The best order of 7 unequal parallel dipoles in a linear harmonic trap

7 classical particles move on the x axis: 3 of kind A (moment q = 1, trap energy 0.5x²), 2 of kind B (moment q = 4, trap energy 0.5x²) and 2 of kind C (moment q = 4, trap energy 2x²). A pair at distance r adds qq′/r³. Find the order in the ground state, and enclose its energy E₀.

Bounds, including the cost of other orders, are rounded outwards (lower ones down, upper ones up), and the closest rival's energy down and its slack up. Percentages come from the printed bounds.

Clusters first. Write each trap energy as kx²/2. The k total 13, so Lagrange's identity bounds the trap energy below by Σ_pairs kk′r²/26, and each pair can be minimized alone.
pair | number | energy | best r | minimum
AA | 3 | (1/26)r² + 1/r³ | 2.081 | 0.2775
AB | 6 | (1/26)r² + 4/r³ | 2.746 | 0.4832
AC | 6 | (2/13)r² + 4/r³ | 2.081 | 1.1101
BB | 1 | (1/26)r² + 16/r³ | 3.623 | 0.8413
BC | 4 | (2/13)r² + 16/r³ | 2.746 | 1.9328
CC | 1 | (8/13)r² + 16/r³ | 2.081 | 4.4404
So E₀ ≥ 23.40. The sum of a triple's three such pair energies has the minimum (certified as below) AAA 1.099 (×1), AAB 1.524 (×6), ACA 2.849 (×6), BAB 2.043 (×3), ACB 3.910 (×12), ACC 7.885 (×3), BCB 5.051 (×2), BCC 9.608 (×2). Each pair lies in 5 triples, and dividing the total by 5 gives E₀ ≥ 26.67. The 35 clusters of 4, divided by 10, give 30.42. The 21 clusters of 5, divided by 10, give 33.94.

In a fixed order each pair energy is convex in x′ − x, so it lies above its tangent at trial positions, a constant force 3qq′/r⁴. The particles then decouple. With G the net force on one from the others, minimizing kx²/2 − Gx gives E ≥ E_trial − Σ (kx − G)²/(2k) for that whole order. Take BAACCAB at −3.94, −2.54, −1.65, −0.49, 1.02, 2.28, 3.74. For each later particle, a row gives the distance, the pair energy and the force on that particle.
B₁ | 1.4, 1.458, 3.124 | 2.29, 0.333, 0.436 | 3.45, 0.39, 0.339 | 4.96, 0.131, 0.079 | 6.22, 0.017, 0.008 | 7.68, 0.035, 0.014
A₂ | 0.89, 1.419, 4.781 | 2.05, 0.464, 0.679 | 3.56, 0.089, 0.075 | 4.82, 0.009, 0.006 | 6.28, 0.016, 0.008
A₃ | 1.16, 2.563, 6.627 | 2.67, 0.21, 0.236 | 3.93, 0.016, 0.013 | 5.39, 0.026, 0.014
C₄ | 1.51, 4.647, 9.233 | 2.77, 0.188, 0.204 | 4.23, 0.211, 0.15
C₅ | 1.26, 2, 4.761 | 2.72, 0.795, 0.877
A₆ | 1.46, 1.285, 2.641
particle | G | kx | slack
B₁ | −4 | −3.94 | 0.00180
A₂ | −2.425 | −2.54 | 0.00661
A₃ | −1.673 | −1.65 | 0.000265
C₄ | −1.942 | −1.96 | 4.05×10⁻⁵
C₅ | 3.985 | 4.08 | 0.00113
A₆ | 2.351 | 2.28 | 0.00252
B₇ | 3.704 | 3.74 | 0.000648
The rows' pair energies sum to 2.364 + 1.997 + 2.815 + 5.046 + 2.795 + 1.285, and the trap adds 24.503. The minimum for BAACCAB is therefore in [40.791, 40.805].

trial for BAACCAB | lower | upper | gap/E₀
equal spacing 1.3 from −4.1, matched to the equilibrium | −3 | 44 | 115%
equilibrium rounded to 0.1 | 38.0 | 40.9 | 7.1%
equilibrium rounded to 0.01 | 40.791 | 40.805 | 0.034%
equilibrium rounded to 0.001 | 40.80382 | 40.80404 | 0.00054%
Measured from the final upper bound, the cluster bounds leave 43%, 35%, 25% and 17%.

The closest rival, BACACAB, taken at −3.8, −2.36, −1.11, 0, 1.11, 2.36, 3.8, has the unbalanced forces −0.07, 0.042, 0.226, 0, −0.226, −0.042, 0.07, so it can't go below its energy less its slack, 41.509 − 0.020 = 41.489. Certifying all 108 orders (up to reflection) at their equilibria, in interval arithmetic, took 0.2 s. The table has the lowest 14 and the highest two.
rank | order | spacings | E, at least
1 | BAACCAB | 1.41, 0.89, 1.16, 1.51, 1.26, 1.46 | 40.80402
2 | BACACAB | 1.45, 1.25, 1.11, 1.11, 1.25, 1.45 | 41.507
3 | BAACACB | 1.40, 0.88, 1.15, 1.10, 1.12, 1.96 | 42.66
4 | BAAACCB | 1.38, 0.86, 0.81, 1.10, 1.52, 1.98 | 42.86
5 | ABACCAB | 1.32, 1.24, 1.16, 1.50, 1.26, 1.45 | 44.00
6 | BACAACB | 1.44, 1.24, 1.07, 0.78, 1.09, 1.94 | 44.01
7 | ABCCAAB | 1.33, 1.69, 1.50, 1.15, 0.88, 1.40 | 44.26
8 | AACCABB | 1.01, 1.25, 1.50, 1.16, 1.23, 1.83 | 44.80
9 | ABCACAB | 1.33, 1.67, 1.10, 1.10, 1.25, 1.44 | 45.00
10 | AAACCBB | 0.98, 0.88, 1.15, 1.50, 1.68, 1.86 | 45.03
11 | AACACBB | 1.01, 1.23, 1.10, 1.10, 1.66, 1.85 | 45.75
12 | ABACACB | 1.31, 1.23, 1.15, 1.10, 1.11, 1.95 | 45.89
13 | ABAACCB | 1.30, 1.20, 0.82, 1.10, 1.52, 1.97 | 46.08
14 | ACACABB | 1.41, 1.11, 1.10, 1.15, 1.22, 1.83 | 46.47
107 | CAAABBC | 1.05, 0.73, 0.71, 0.99, 1.38, 1.41 | 73.11
108 | CAABBAC | 1.05, 0.73, 0.99, 1.36, 1.02, 1.06 | 73.44
The first equilibrium's energy is at most 40.80403. So 40.80402 ≤ E₀ ≤ 40.80403, and the ground state is BAACCAB. Any inequivalent order costs at least 0.70 more, about 1.7% of E₀.